Bounds on the charge gap of a seven-site cluster with 10 bonds in the Hubbard model

The seven sites have one orbital each, and the 10 bonds are 1–2–3–4, 1–5, 1–6, 1–7, 2–4, 2–5, 2–6 and 2–7. The Hamiltonian is H = −t Σ hᵢⱼ + U Σ nᵢ↑nᵢ↓, where hᵢⱼ = Σσ (c†ᵢσ cⱼσ + h.c.) hops along a bond. Here t = 1 and U = 8, so energies are in units of t.

E(N) is the lowest energy of this finite lattice model with N electrons and any spin. We bound Δ = E(8) + E(6) − 2E(7).

Bounds are rounded outwards (lower ones down, upper ones up). Differences and percentages come from the printed numbers.

The one-electron levels are −3.3010, −1.2323, 0 (twice), 1, 1.3529 and 2.1804, so seven free electrons leave an open shell, with three in the two orbitals at 0.

energy | N = 6 | N = 7 | N = 8 | second difference
free electrons | −9.0666 | −9.0666 | −9.0666 | 0.0000
least interaction energy | 0 | 0 | 8 | 8
best determinant found (upper bounds) | −4.033 | −1.939 | 4.391 | 4.236
Lanczos vector (upper bounds) | −5.110 | −2.473 | 3.829 | 3.665

The Lanczos vectors have spins 1, 1/2 and 0. To prove Δ > 0, lower bounds on E(6) and E(8) must add up to more than 2×(−2.473) = −4.946. For each N we minimize ⟨H⟩ over moments for which ⟨A†B⟩ is a positive semidefinite matrix and ⟨A†(Σnᵢ − N)⟩ = 0, averaging over the 12 permutations of the sites that preserve H, and verify the dual solution in interval arithmetic. For N = 7 every multiplet has a member with total Sᶻ = ½, so that is fixed too. At odd N, operators that lead to an impossible sector are set to annihilate the state. Rung 0 draws A and B from 1, cᵢσ, nᵢ, nᵢ↑nᵢ↓, cᵢ↑cᵢ↓ and the spins Sᵢ, and each later rung adds a family, all together with adjoints, spin-rotated images and i ↔ j.

rung | added | most moments | seconds | E(6) ≥ | E(7) ≥ | E(8) ≥ | Δ ≥ | Δ ≤
0 | – | 110 | 0.1 | −9.067 | −8.159 | −0.159 | −4.280 | 15.037
1 | nᵢ↓cᵢ↑ on the 7 sites | 154 | 0.1 | −5.916 | −3.655 | 2.325 | 1.355 | 6.029
2 | Sᶻᵢcⱼ↑ + S⁻ᵢcⱼ↓ on the 10 bonds | 339 | 0.3 | −5.386 | −2.672 | 3.380 | 2.940 | 4.063
3 | Sᶻᵢcₖ↑ + S⁻ᵢcₖ↓ on the 11 pairs i, k two bonds apart | 567 | 0.6 | −5.244 | −2.543 | 3.491 | 3.193 | 3.805
4 | Sᶻᵢ(nⱼ↓ − ½)cⱼ↑ + S⁻ᵢ(nⱼ↑ − ½)cⱼ↓ on the 10 bonds | 861 | 1.6 | −5.156 | −2.510 | 3.644 | 3.434 | 3.739
5 | nᵢcⱼ↑ on the 10 bonds | 1223 | 4.0 | −5.142 | −2.502 | 3.700 | 3.504 | 3.723
6 | three-site density matrices, ρ ⪰ 0 on the 18 connected triples | 1564 | 7.1 | −5.117 | −2.477 | 3.762 | 3.591 | 3.673
7 | c†ᵢσ cⱼσ′ and cᵢσ cⱼσ′ on the 10 bonds | 1627 | 9.9 | −5.117 | −2.477 | 3.762 | 3.591 | 3.673

Rung 1 is the first to prove Δ > 0. By the last, seven electrons are favoured over both 6 and 8 for every chemical potential between −2.473 + 5.117 = 2.644 and 3.762 + 2.473 = 6.235. Rung 2 shows that the determinants' 4.236 is too high. The last brackets on the three energies are 0.007, 0.004 and 0.067 wide, which makes that on Δ 0.082 wide, or 2.2% of the trial states' |Δ|.

Rung 7 gives these bounds when it is told less about the sector.

rung 7 with | E(6) ≥ | E(7) ≥ | E(8) ≥ | Δ ≥ | Δ ≤
no condition on Sᶻ | −5.117 | −2.480 | 3.762 | 3.591 | 3.679
only ⟨Σnᵢ⟩ = N | −5.118 | −2.482 | 3.760 | 3.588 | 3.683

These are some of the last rung's uncertified moments, with the symmetry-averaged trial states' in brackets.

moment | N = 6 | N = 7 | N = 8
⟨n₁⟩ | 0.799 (0.798) | 1.016 (1.017) | 1.190 (1.192)
⟨n₂⟩ | 0.682 (0.680) | 1.027 (1.028) | 1.185 (1.181)
⟨n₃⟩ | 0.867 (0.868) | 0.992 (0.991) | 1.110 (1.119)
⟨n₅⟩ | 0.928 (0.928) | 0.991 (0.991) | 1.135 (1.130)
Σ⟨nᵢ↑nᵢ↓⟩ | 0.205 (0.205) | 0.253 (0.252) | 1.129 (1.120)

Around other electron numbers, rung 7 gives:

N | E(N) ≥ | E(N) ≤ | Δ ≥ | trial Δ | Δ ≤
3 | −6.587 | −6.586 | – | – | –
4 | −6.443 | −6.440 | 0.241 | 0.256 | 0.262
5 | −6.052 | −6.038 | 0.516 | 0.526 | 0.554
6 | −5.117 | −5.110 | 1.691 | 1.709 | 1.723
7 | −2.477 | −2.473 | 3.591 | 3.665 | 3.673
8 | 3.762 | 3.829 | 0.879 | 0.949 | 1.083
9 | 11.014 | 11.080 | 0.277 | 0.347 | 0.479
10 | 18.675 | 18.678 | 0.865 | 0.932 | 0.938
11 | 27.207 | 27.208 | – | – | –